Stability against breakup of charges (+2, +1, −1, −2) of masses (1, 1, 1, 1)

Four point charges move in continuous three-dimensional space, with H = Σ pᵢ²/2mᵢ + Σᵢ<ⱼ qᵢqⱼ/rᵢⱼ and ħ = 1. Particles 1 to 4 have charges +2, +1, −1, −2 and masses 1, 1, 1, 1. E is the bottom of the spectrum, at zero total momentum. Labels such as 13 name groups of particles. Is there a bound state, and by how much?

All bounds are rounded outwards (lower ones down, upper ones up). Percentages come from the printed numbers and, except the first trial function's, are rounded down.

By the HVZ theorem the continuum starts at the lowest breakup into two fragments. A trial energy proves binding only against lower bounds on those. A fragment with no attraction counts as 0, and a pair with attraction −g/r and ν = 1/mᵢ + 1/mⱼ has −g²/(2ν). Triples are bounded below by a verified local energy (Barta) or by their pairs. Upper bounds come from Gaussians or from their own breakups. Rounded outwards:
13, 24: g = 2, ν = 2, energy −1
14: g = 4, ν = 2, energy −4
23: g = 1, ν = 2, energy −0.25
123, 234: [−1.001360, −1.000000], not shown to be below its pair 13
124, 134: [−4.007360, −4.000000], not shown to be below its pair 14

The breakups, up to symmetry, are:
fragments | their charges | energy
14 + 23 | 0, 0 | −4.25
124 + 3 | +1, −1 | [−4.007360, −4.000000]
13 + 24 | +1, −1 | −2
123 + 4 | +2, −2 | [−1.001360, −1.000000]
12 + 34 | +3, −3 | 0
The lowest is 14 + 23.

A first trial function is exp(−Σ aᵢⱼrᵢⱼ²), with a₁₃ = a₂₄ = 0.0019, a₁₄ = 1.1, a₂₃ = 0.070 and the rest zero. Its kinetic energy is (3/2)Σaν ≈ (3/2)(2 × 0.0019 × 2 + 1.1 × 2 + 0.070 × 2) ≈ 3.52. Each ⟨1/r⟩ is √(8/(πΩ)), where Ω is the pair's resistance in a network of conductances aᵢⱼ: Ω₁₂ = Ω₃₄ = 266.9, Ω₁₃ = Ω₂₄ = 266.9, Ω₁₄ = 0.9083, Ω₂₃ = 14.09. The potential energy is 4 × 0.09768 − 4 × 0.09768 − 4 × 1.674 − 0.4251 ≈ −7.12. The total, about −3.60, is 15% short of −4.250000.

Sums of such Gaussians, symmetrized and with every aᵢⱼ locally optimized as a random search adds terms, under a growing cap on their widths, give in ball arithmetic the upper bounds U. Margins are relative, and rounded down.
Gaussians | U | margin below −4.250000 | seconds
1 | −3.6057 | −15.2% | 0.05
3 | −4.1866 | −1.50% | 0.2
8 | −4.2414 | −0.203% | 0.5
20 | −4.249416 | −0.0138% | 1
60 | −4.249915 | −0.00200% | 2.4
200 | −4.249965 | −8.24×10⁻⁴% | 10

The best U stays 3.5×10⁻⁵ above the fragments' upper bound, with ⟨r₁₂⟩ = 190 in the last trial state. So no binding is found, though these bounds don't exclude it. A separate splitting of H into triples gives E ≥ −4.283, so the binding energy is at most 0.0330.